A lower bound worked in full for HNC⁺ with C–N–H at 120°, (3e, 3o)

The model geometry is linear, with these bond lengths in Å: C–N 1.14; N–H 1.03. From there the angle C–N–H is set to 120°. H is the Coulomb Hamiltonian of 3 electrons in the 3 natural orbitals of a ²A′ CASSCF/def2-SVP solution, with 5 inner orbitals (5 a′) kept full.

Orbitals (Cs labels; main atomic weights):
1 (a″): π(C–N); N 2p 55%, C 2p 44%
2 (a′): on C; C 2p 51%, C 2s 46%
3 (a″): π*(C–N); C 2p 55%, N 2p 45%

With E_pq = Σ_σ a†_pσ a_qσ, and leaving out the constant energy of the nuclei and inner orbitals, H = Σ h_pq E_pq + ½ Σ (pq|rs)(E_pq E_rs − δ_qr E_ps). The integrals below, rounded to whole millihartrees (mEh), define this finite model, whose lower bounds say nothing about the continuum. Those not related to them by permutation symmetry are zero.
h₁₁ = −1861, h₂₂ = −1867, h₃₃ = −1481, h₁₃ = 62
(11|11) = 560, (22|22) = 712, (33|33) = 584, (11|22) = 438, (11|33) = 555, (22|33) = 502
(12|12) = 26, (13|13) = 167, (23|23) = 55
(11|13) = 41, (12|23) = −34, (13|22) = −130, (13|33) = 13

Enclose its lowest doublet energy E by a trial state and a certificate short enough to check.

Energy bounds are rounded outwards (lower ones down, upper ones up), and floors on eigenvalues and the certificate's constant are rounded down. Gaps come from the printed energies.

The determinant Φ with occupations |210⟩ has E₀ = 2h₁₁ + h₂₂ + (11|11) + 2(11|22) − (12|12) = −4179. These orthogonal functions have its spin:
E₃₁²Φ/2, with coupling to Φ (13|13) = 167, lies −2h₁₁ + 2h₃₃ − (11|11) + (33|33) − 2(11|22) + 2(22|33) + (12|12) − (23|23) = 883 above it
E₃₂E₂₁Φ, with squared norm 2 and coupling to Φ h₁₃ + (11|13) + (12|23) + (13|22) = −61
On Φ and these, H − E₀ has the lower triangle [0; 167, 883; −61, 13, 847]. The coefficients 1, −0.18, 0.07 give E ≤ −4179 − 36.2281/1.0422 ≤ −4213.76. Full CI, which is numerically exact, gives E ≤ −4215.804, so the correlation energy E₀ − E is 36.804 mEh.

On 3 electrons, H is a sum over pairs of K = (h + h′)/2 + v, where h and h′ act on the pair's two electrons and v is their repulsion. A doublet has on average 1.5 singlet and 1.5 triplet pairs. Each costs at least K's lowest eigenvalue for its spin (the D condition). The normalized pair 11 has 2×(−1861)/2 + 560 = −1301.0, and 12 has (−1861 − 1867)/2 + 438 ± 26. Here are K's blocks, as rounded lower triangles, each with a floor on its eigenvalues that was proved by exact elimination.
Singlet 11, 13, 22, 33: [−1301.0; 101.8, −949.0; 26.0, −48.1, −1155.0; 167.0, 62.2, 55.0, −897.0] ≥ −1376.1
Singlet 12, 23: [−1400.0; −133.0, −1117.0] ≥ −1452.7
Triplet 12, 23: [−1452.0; 65.0, −1227.0] ≥ −1469.5
Triplet 13: −1283.0
So E ≥ −1.5×1452.7 − 1.5×1469.5 = −4383.3, a gap of 455% of the correlation energy.

Holes give the Q condition. The full shell has the Fock elements F₁₁ = −1861 + 560 + 2×438 − 26 + 2×555 − 167 = 492, F₂₂ = −1867 + 712 + 2×438 − 26 + 2×502 − 55 = 644, F₃₃ = −1481 + 584 + 2×555 − 167 + 2×502 − 55 = 995 and F₁₃ = −110, and the energy tr(h + F) = −3078. Its 3 holes have −F for h and the same repulsion, and form 1.5 singlet and 1.5 triplet pairs.
Singlet 11, 13, 22, 33: [68.0; 135.8, −21.5; 26.0, −48.1, 68.0; 167.0, 96.2, 55.0, −411.0] ≥ −475.0
Singlet 12, 23: [−104.0; −109.0, −262.5] ≥ −318.1
Triplet 12, 23: [−156.0; 41.0, −372.5] ≥ −380.1
Triplet 13: −355.5
So E ≥ −3078 − 1.5×475.0 − 1.5×380.1 ≥ −4360.7, a gap of 394%.

Subtracting squares first does better. Let γ_pq = ⟨E_pq⟩ and Γ_pq,rs = Σ_στ ⟨a†_pσ a†_qτ a_sτ a_rσ⟩ = Γ_qp,sr = Γ_rs,pq in a real state, so that ⟨H⟩ = Σ h_pq γ_pq + ½ Σ (pr|qs) Γ_pq,rs. ‖B‖² is ⟨B†B⟩ summed over any spin components, P†_pq = a†_p↑a†_q↓ + a†_q↑a†_p↓ (one term if p = q), and σ_pq = a†_p σ a_q with Pauli's matrices.
s₁ = ‖P†₁₁ + 0.48P†₁₃ + 0.2P†₃₃‖² = 1.5008 − 1.2304γ₁₁ − 0.2704γ₃₃ − 1.152γ₁₃ + 0.5Γ₁₁,₁₁ + 0.2304Γ₁₃,₁₃ + 0.2304Γ₁₃,₃₁ + 0.02Γ₃₃,₃₃ + 0.96Γ₁₁,₁₃ + 0.2Γ₁₁,₃₃ + 0.192Γ₁₃,₃₃
s₂ = ‖σ₁₃ − 0.21σ₁₁ − 0.19σ₃₁ + 0.13σ₂₂‖² = 0.2406γ₁₁ + 0.0507γ₂₂ + 3γ₃₃ − 1.26γ₁₃ − 0.1323Γ₁₁,₁₁ + 0.0546Γ₁₂,₁₂ + 0.1092Γ₁₂,₂₁ − 2.0722Γ₁₃,₁₃ − 1.0361Γ₁₃,₃₁ − 0.0507Γ₂₂,₂₂ + 1.0206Γ₁₁,₁₃ + 1.14Γ₁₁,₃₃ − 0.4212Γ₁₂,₂₃ − 0.2106Γ₁₂,₃₂
s₃ = ‖P†₂₂ + 0.09P†₁₁‖² = 1.0081 − 0.0081γ₁₁ − γ₂₂ + 0.00405Γ₁₁,₁₁ + 0.5Γ₂₂,₂₂ + 0.09Γ₁₁,₂₂

In ⟨H⟩ − 151.9s₁ − 102.7s₂ − 153.2s₃, these coefficients change:
constant: −1.5008×151.9 − 1.0081×153.2 ≥ −382.42
γ₁₁: −1861 + 1.2304×151.9 − 0.2406×102.7 + 0.0081×153.2 ≈ −1697.57
γ₂₂: −1867 − 0.0507×102.7 + 153.2 ≈ −1719.01
γ₃₃: −1481 + 0.2704×151.9 − 3×102.7 ≈ −1748.03
γ₁₃: 124 + 1.152×151.9 + 1.26×102.7 ≈ 428.39
Γ₁₁,₁₁: 280 − 0.5×151.9 + 0.1323×102.7 − 0.00405×153.2 ≈ 217.02
Γ₁₂,₁₂: 438 − 0.0546×102.7 ≈ 432.39
Γ₁₂,₂₁: 26 − 0.1092×102.7 ≈ 14.79
Γ₁₃,₁₃: 555 − 0.2304×151.9 + 2.0722×102.7 ≈ 732.82
Γ₁₃,₃₁: 167 − 0.2304×151.9 + 1.0361×102.7 ≈ 238.41
Γ₂₂,₂₂: 356 + 0.0507×102.7 − 0.5×153.2 ≈ 284.61
Γ₃₃,₃₃: 292 − 0.02×151.9 ≈ 288.96
Γ₁₁,₁₃: 82 − 0.96×151.9 − 1.0206×102.7 ≈ −168.64
Γ₁₁,₂₂: 26 − 0.09×153.2 ≈ 12.21
Γ₁₁,₃₃: 167 − 0.2×151.9 − 1.14×102.7 ≈ 19.54
Γ₁₂,₂₃: −68 + 0.4212×102.7 ≈ −24.74
Γ₁₂,₃₂: −260 + 0.2106×102.7 ≈ −238.37
Γ₁₃,₃₃: 26 − 0.192×151.9 ≈ −3.16
Sharing each, unrounded, among its equal moments gives new integrals, and a new K.
Singlet 11, 13, 22, 33: [−1263.54; 32.21, −751.57; 12.21, −48.08, −1149.79; 19.54, 149.22, 55.00, −1170.10] ≥ −1267.67
Singlet 12, 23: [−1261.11; −24.46, −1176.52] ≥ −1267.68
Triplet 12, 23: [−1290.68; −0.28, −1286.52] ≥ −1290.71
Triplet 13: at least −1228.40
So E ≥ −382.42 − 1.5×1267.68 − 1.5×1290.71 ≥ −4220.01, a gap of 11%, and with the short trial state −4220.01 ≤ E ≤ −4213.76.

What each square buys, with the weights optimized afresh each time:
square | E ≥ with those up to it | E ≥ with all but it
s₁ | −4234.8 | −4273.0
s₂ | −4229.7 | −4234.8
s₃ | −4220.0 | −4229.7

A semidefinite program over all squares of aa, a†a† and a†a (DQG) certifies −4218.62 (a gap of 7.7%, in 0.02 s). Adding T1 and T2′, the sums of two squares of cubic operators whose three-electron terms cancel, gives −4215.805 (exact but for rounding).